How a Zeeman field on O polarizes the rest of hydrogen peroxide

Hydrogen peroxide, HOOH, is a chain H–O–O–H with dihedral angle τ (0° is cis), with its middle bond along z. It has O–H = 0.97 Å, O–O = 1.44 Å, ∠HOO = 100° and τ = 121°. Ĥ is the Coulomb Hamiltonian of 14 electrons (4 more are frozen) in 10 orbitals: 2a² 2b² 3b² 3a² 4a² 5a² 4b² of Hartree–Fock (RHF) in cc-pVDZ, and the 3 virtual combinations closest to the STO-3G space. Its rounded integrals define a finite-basis problem, not the continuum one. Energies are in Eh, with totals counted from E(RHF) = −150.784 Eh. The Fock levels are 2a −1.472 (87% on O), 2b −1.204 (82% on O), 3b −0.706 (85% on O), 3a −0.699 (80% on O), 4a −0.603 (99% on O), 5a −0.513 (96% on O), 4b −0.469 (98% on O), 5b 0.361 (98% on O), 6a 0.529 (62% on H) and 6b 0.552 (63% on H). Percentages are uncertified weights of orbitals on sets of like atoms and, below, of vectors in excitations i → a of the RHF determinant (only the largest are listed).

ψ is the lowest of 2500 ¹A states (in C₂), with energy E₀. Let O_b be the valence spin S_z on atom b, in Löwdin-orthogonalized projections of the valence STO-3G functions. Adding −εO_a to Ĥ, where a is one of the O atoms, changes ⟨O_b⟩ by εR_b to first order. Bound R_b, first when b is one of the H atoms, 2 bonds away. Bounds are rounded outwards. Widths are taken from the printed bounds; other table entries, intermediate steps and diagnostics use unrounded values.

As an exception, the self-response's ratio to the uncoupled one comes from the printed numbers. Its range is rounded outwards.

R_b = 2⟨f|K⁻¹|g⟩, where K = Ĥ − E₀, and f and g are O_aψ and O_bψ, both triplets. An untimed diagonalization, then verified, supplies ψ and the gap in K ⪰ Δ for each symmetry in which f has a part:
symmetry | states | lowest state | Δ | f consists of | ‖f‖ | ‖g‖ | ⟨f, g⟩
³A | 3440 | 91% 4b → 5b | 0.245 | 26% 3a → 6a and 22% 2b → 6b | 0.2631 | 0.2631 | −0.0692
³B | 3490 | 90% 5a → 5b | 0.299 | 28% 4a → 5b and 15% 2a → 5b | 0.4897 | 0.2634 | 0.0726

For any x and y, with residuals r = f − Kx and s = g − Ky, J = ⟨f, y⟩ + ⟨x, s⟩ is off by ⟨r|K⁻¹|s⟩. As ‖2K⁻¹ − 1/Δ‖ ≤ 1/Δ, R_b lies in 2J + (⟨r, s⟩ ± ‖r‖‖s‖)/Δ, summed over symmetries (Barnsley–Robinson). With x = y = 0 this is (−0.06922 ± 0.2631×0.2631)/0.245 + (0.07262 ± 0.4897×0.2634)/0.299 ≈ [−0.76, 0.68]. Taking x = f/ω, with f's mean excitation energy ω = 0.774 and 0.560, and y likewise, gives 0.0210 + (−0.01131 ± 0.1063×0.1063)/0.245 + (0.01457 ± 0.2685×0.1077)/0.299 ≈ [−0.12, 0.17]. Later rows make J stationary in larger spaces: the span of O_cψ over all atoms c, or excitations of the determinant. Widths are relative to the uncertified R_b = 0.0258.
x and y | dimension | ms | 2J | centre shift | ± | R_b | relative width | R_a
x = y = 0 | 0 | 78 | 0 | −0.04 | 0.714 | [−0.76, 0.68] | 5580% | [0.00, 2.17]
x ∝ f, y ∝ g | 2 | 120 | 0.021 | 0.003 | 0.143 | [−0.12, 0.17] | 1120% | [1.03, 1.62]
span of all O_cψ | 3 | 110 | 0.023 | −0.009 | 0.139 | [−0.13, 0.16] | 1120% | [1.06, 1.62]
singles | 21 | 440 | 0.018 | 0.002 | 0.363 | [−0.35, 0.39] | 2870% | [1.05, 2.33]
up to doubles | 294 | 380 | 0.017 | 0.005 | 0.349 | [−0.33, 0.38] | 2750% | [1.07, 2.30]
up to triples | 1617 | 360 | 0.0256 | 0.0003 | 0.0145 | [0.011, 0.041] | 116% | [1.244, 1.293]
up to quadruples | 4200 | 930 | 0.0256 | 0.0005 | 0.0105 | [0.015, 0.037] | 85% | [1.245, 1.280]
up to quintuples | 6342 | 2100 | 0.0258302 | 0.0000036 | 0.0000191 | [0.025814, 0.025853] | 0.15% | [1.24801, 1.24815]

Pooling the symmetries, with one gap and total norms, would make the doubles' interval 1.2 times as wide. The 3 vectors made from the correlated ψ give an interval 2.4 times narrower than the 294 excitations of the determinant.

For all atoms, beside the uncertified sum over uncoupled RHF orbitals:
b | bonds from O | ⟨f, g⟩ | uncoupled | x ∝ f, y ∝ g | span of all O_cψ | up to quintuples | first of all the trial spaces to fix the sign
O | 0 | 0.3090 | 0.390 | [1.03, 1.62] | [1.06, 1.62] | [1.24801, 1.24815] | x ∝ f, y ∝ g
O | 1 | −0.1706 | −0.226 | [−1.17, −0.58] | [−1.17, −0.61] | [−0.84390, −0.84376] | x ∝ f, y ∝ g
H | 1 | −0.1418 | −0.161 | [−0.62, −0.33] | [−0.61, −0.32] | [−0.430102, −0.430062] | x ∝ f, y ∝ g
H | 2 | 0.0034 | −0.002 | [−0.12, 0.17] | [−0.13, 0.16] | [0.025814, 0.025853] | up to triples

The signs provably alternate with the number of bonds. The uncoupled estimate has the wrong sign at the H 2 bonds away. By the best bounds on R_a, the self-response is 3.20 to 3.21 times the uncoupled one.